Weighted Anderson clusters for the spin-(1, ½) Heisenberg comb on a J₁–J₂ backbone

Each cell n ∈ ℤ has spins aₙ and bₙ of lengths 1 and ½ (ħ = 1), and

H = Σₙ [aₙ·aₙ₊₁ + aₙ·bₙ + 1.5 aₙ·aₙ₊₂].

Bound the ground-state energy per cell, e, by sharing each coupling among its copies in a finite cluster, equally and then optimally.

Gaps come from the printed, rounded bounds.

If the translates of K add up to H, then e is at least K's lowest level. All bounds are verified and rounded outwards. On the consecutive sites a₁, b₁, a₂, b₂, a₃ (written a₁…a₃), equal shares give

K = (1/2) (a₁·a₂ + a₂·a₃ + a₁·b₁ + a₂·b₂) + (3/2) a₁·a₃.

For total spin 0, with a₁ + b₁ and a₁ + b₁ + a₂ of lengths (½, ½), (3/2, ½), (½, 3/2) or (3/2, 3/2), the matrix is [[−1, √2/2, 2√2/3, √10/6], [√2/2, −2, −1/6, √5/3], [2√2/3, −1/6, −37/12, √5/6], [√10/6, √5/3, √5/6, −29/12]]. The sectors of K begin at −3.673 for total spin 0 (4 multiplets), −3.590 for 1 (9), −2.831 for 2 (8), −0.652 for 3 (4) and 3 for 4 (1). The lowest is a root of 32λ⁴ + 272λ³ + 754λ² + 700λ + 53. So e ≥ −3.673.

The lowest multiplet has ⟨a₁·a₂⟩ = 0.52 and ⟨a₂·a₃⟩ = −0.81; ⟨a₁·b₁⟩ = −0.65 and ⟨a₂·b₂⟩ = −0.99. To first order, moving part of a positive coupling to a copy with a higher mean raises the level. Optimizing and rounding gives

K = 0.6 a₁·a₂ + 0.4 a₂·a₃ + a₁·b₁ + 1.5 a₁·a₃.

The sectors of K begin at −3.433 for total spin 0, −3.4513 for 1, −3.4513 for 2, −0.918 for 3 and 3 for 4. So e ≥ −3.452. These shares leave b₂ out altogether. This cluster's −3.442 in the table below uses the shares before rounding.

Matrix-product states of bond dimension χ give e ≤ −2.327 (χ = 2), −2.583 (χ = 4), −2.636 (χ = 8), −2.666 (χ = 16), −2.683 (χ = 32) and −2.689 (χ = 48). For 8 of the 12 clusters tried, picked by their results, the table has the lower bound with equal shares, that level's total spin, and the bound with optimized shares. A gap is the distance to −2.689 as a fraction of |e| ≈ 2.689.

cluster | spins | states | equal shares | total spin | gap | optimized | gap | time
a₁…a₃ | 5 | 108 | −3.673 | 0 | 37% | −3.442 | 28% | 0.02 s
a₁…b₃ | 6 | 216 | −3.533 | ½ | 31% | −3.425 | 27% | 0.02 s
a₁…a₄ | 7 | 648 | −3.543 | ½ | 32% | −3.399 | 26% | 0.09 s
a₁…b₄ | 8 | 1296 | −3.514 | 0 | 31% | −3.398 | 26% | 0.2 s
b₁…b₅ | 9 | 2592 | −3.514 | ½ | 31% | −3.398 | 26% | 0.4 s
a₁…a₅ | 9 | 3888 | −3.140 | 1 | 17% | −2.911 | 8.3% | 0.7 s
a₁…b₅ | 10 | 7776 | −3.151 | ½ | 17% | −2.908 | 8.1% | 2 s
b₁…b₆ | 11 | 15552 | −3.151 | degenerate | 17% | −2.908 | 8.1% | 5 s

So −2.908 ≤ e ≤ −2.689. The lower bound comes from the row a₁…b₅, by a separate certificate that is not printed. The cluster b₁…b₅, which cuts a₁·a₂, a₁·b₁, a₀·a₂, a₁·a₃ on the left and a₅·a₆, a₄·a₆, a₅·a₇ on the right, leaves an optimized gap of 0.709, which is 3.2 times the 0.222 of a₁…a₅, which cuts a₀·a₁, a₋₁·a₁, a₀·a₂ on the left and a₅·a₆, a₅·b₅, a₄·a₆, a₅·a₇ on the right. On a₁…b₄ optimizing gains 0.116. With the rest kept equal, reweighting aₙ·aₙ₊₁ and aₙ·bₙ alone recovers over 99.9% of the unrounded gain; aₙ·aₙ₊₂ alone, under 0.1%.

On a₁…b₅, the rounded shares below, listed from left to right, prove e ≥ −2.911. This cluster's −2.908 in the table above uses the shares before rounding. At the optimum, some state of the lowest level gives all copies of a term one mean. The means are uncertified.

term | copies' means at equal shares | new shares | common mean at the optimum | trial state
aₙ·aₙ₊₁ | −0.37, −0.03, −0.03, −0.37 | 0.2, 0.3, 0.3, 0.2 | −0.219 | −0.139
aₙ·bₙ | −0.87, −0.75, −0.46, −0.75, −0.87 | 0.08, 0, 0.84, 0, 0.08 | −0.749 | −0.754
aₙ·aₙ₊₂ | −1.38, −1.67, −1.38 | 0.74, 0.02, 0.74 | −1.293 | −1.198

Periodic rings have the uncertified energies per cell −2.1674 for 5 cells (above [−2.908, −2.689]) and −2.4420 for 6 (above).

With coupling J on aₙ·aₙ₊₂, the cluster a₁…a₃ has these rounded best shares. The upper bounds use χ ≤ 16.

J | equal-share bound | shares of aₙ·aₙ₊₁ | aₙ·bₙ | e ≥ | e ≤
0.375 | −2.009 | 0.57, 0.43 | 0.45, 0.55 | −1.952 | −1.811
0.75 | −2.476 | 0.62, 0.38 | 0.74, 0.26 | −2.344 | −1.890
2.25 | −5.090 | 0.55, 0.45 | 1, 0 | −4.790 | −3.609
3 | −6.559 | 0.55, 0.45 | 1, 0 | −6.201 | −4.594